25 + 4 + 2 unequal charges on the sphere S⁴ with the Gaussian core exp(−3r²)

31 classical particles lie on the unit sphere in ℝ⁵: 25 of kind A with charge q = 1, 4 of kind B with charge q = 3 and 2 of kind C with charge q = 4. A pair at chord distance r has the energy qq′ times exp(−3r²). Enclose the lowest total energy E₀.

Bounds are rounded outwards (lower ones down, upper ones up). Unless stated otherwise, gaps come from the printed bounds.

With t = x·y = 1 − r²/2, two unit charges have f(t) = exp(6t − 6). The zonal polynomials of S⁴ are P₁ = t, P₂ = (5t² − 1)/4, P₃ = (7t³ − 3t)/4, P₄ = (21t⁴ − 14t² + 1)/8, … By the addition theorem, Σ_ij z_i z_j P_k(t_ij) ≥ 0 for any weights z.

First take z = q. Then any h = Σ c_k P_k ≤ f with c₁, c₂, … ≥ 0 gives E₀ ≥ [2025c₀ − 93h(1)]/2, as Σq = 45 and Σq² = 93. That is the Delsarte–Yudin problem for M = 675/31 ≈ 21.774 equal particles. If their low multipoles vanished, a particle's partners would have Σ t^j = M⟨t^j⟩ − 1, with the uniform average ⟨t^j⟩, that is −1, 3.3548, −1, 0.8664, −1, … The best h of degree m touches f at the nodes t of their Gauss or Radau rule, with weights w, and proves 46.5 Σ w f. The table uses the unrounded t and w.
m | t (w) | f(t) | lower bound
1 | −0.048 (20.77) | 0.001857 | 1.79
2 | −1 (3.1), 0.119 (17.67) | 6.144×10⁻⁶, 0.005065 | 4.16
3 | −0.533 (8.38), 0.280 (12.4) | 0.0001010, 0.01329 | 7.69
4 | −1 (0.29), −0.491 (8.54), 0.291 (11.95) | 6.144×10⁻⁶, 0.0001305, 0.01422 | 7.94

A single h touches f at the same t for all pairs, whatever their charges. Instead give pairs of the kinds a and b their own h_ab = c_ab + Σ G_k[a, b] P_k ≤ f. If the matrices G_k are positive semidefinite, each multipole term T_k = ½ Σ_ij q_i q_j G_k[a_i, a_j] P_k(t_ij) is nonnegative, and E is a constant plus Σ_pairs qq′(f − h_ab) + Σ T_k. A certificate of degree 3, checked in interval arithmetic, is
h_AA = 0.01783 + 0.07 P₁ + 0.087 P₂ + 0.0757 P₃
h_AB = 0.01538 + 0.0514 P₁ + 0.0612 P₂ + 0.0421 P₃
h_AC = 0.01428 + 0.0458 P₁ + 0.0531 P₂ + 0.0344 P₃
h_BB = 0.01243 + 0.0378 P₁ + 0.0431 P₂ + 0.0235 P₃
h_BC = 0.01134 + 0.0336 P₁ + 0.0374 P₂ + 0.0192 P₃
h_CC = 0.01038 + 0.03 P₁ + 0.0325 P₂ + 0.0157 P₃
The G_k pass an exact positivity test, with determinants 7.2×10⁻¹¹, 2.0×10⁻¹⁰, 8.6×10⁻¹¹. The constant is qq′c_ab for each pair, less ½q² Σ_k G_k[a, a] for each particle:
E₀ ≥ 300 × 0.01783 + 300 × 0.01538 + 200 × 0.01428 + 54 × 0.01243 + 96 × 0.01134 + 16 × 0.01038 − 12.5 × 0.2327 − 18 × 0.1044 − 16 × 0.0782 = 8.70579.

Semidefinite programs give the best certificates. The middle columns are the dual optimum's nearest shell with at least 0.05 partners, as t (partners), and are uncertified.
degree | A around A | A around B | A around C | B around B | B around C | C around C | lower bound | seconds
1 | −0.008 (24) | −0.047 (25) | −0.063 (25) | −0.086 (3) | −0.102 (4) | −0.118 (1) | 1.83 | 0.1
2 | 0.183 (20.68) | 0.12 (20.43) | 0.096 (19.99) | 0.059 (2.68) | 0.034 (4) | 0.01 (1) | 4.37 | 0.2
3 | 0.399 (12.65) | 0.281 (14.51) | 0.237 (16.91) | 0.178 (2.76) | 0.139 (1.77) | 0.1 (1) | 8.74 | 0.2
4 | 0.461 (10.22) | 0.294 (14.89) | 0.254 (15.36) | 0.175 (1.9) | 0.143 (2.38) | 0.108 (1) | 9.744 | 0.3
6 | 0.456 (11.14) | 0.32 (10.53) | 0.287 (10.99) | 0.202 (2.86) | 0.169 (4) | 0.138 (1) | 9.990 | 0.5
10 | 0.456 (11.14) | 0.32 (10.53) | 0.287 (10.99) | 0.202 (2.86) | 0.169 (4) | 0.138 (1) | 9.990 | 0.7
18 | 0.456 (11.14) | 0.32 (10.53) | 0.287 (10.99) | 0.202 (2.86) | 0.169 (4) | 0.138 (1) | 9.990 | 1.2

The best of 800 numerical descents has its nearest pairs in these ranges (up to four in a row).
pairs | t (partners) | energy of all such pairs
A around A | 0.55 to 0.34 (10.08), 0.11 to −0.09 (3.36), −0.16 to −0.59 (9.84), −0.91 to −0.96 (0.72) | 5.2962
A around B | 0.39 to 0.21 (11), 0.14 to 0.11 (0.75), −0.25 to −0.56 (11.25), −0.62 to −0.66 (0.75) | 2.6081
A around C | 0.33 to 0.23 (10.5), 0.16 (0.5), −0.28 to −0.39 (6), −0.51 to −0.57 (6) | 1.3534
B around B | 0.23 to 0.2 (2), −0.48 (1) | 0.3372
B around C | 0.21 to 0.18 (3), −0.05 (0.5), −0.48 (0.5) | 0.6137
C around C | 0.19 (1) | 0.1209
So 9.990 ≤ E₀ ≤ 10.330. Relative to the upper bound, the gap is 23% with a single h of degree 4, and with matrices 82% at degree 1, 58% at 2, 15% at 3, 5.7% at 4, 3.3% at 6, 3.3% at 10 and 3.3% at 18.

From unrounded values, the last gap comes from f − h on AA pairs (28%), f − h on AB pairs (22%), T₅ (12%), f − h on AC pairs (12%) and other terms, each no larger (26% in all). In the degree-18 certificate, the top eigenvectors of G₁, G₂, …, times the charges, weight a C 2.45, 2.12, 1.57, 0.69, −0.46 times as much as an A, against the charge ratio 4.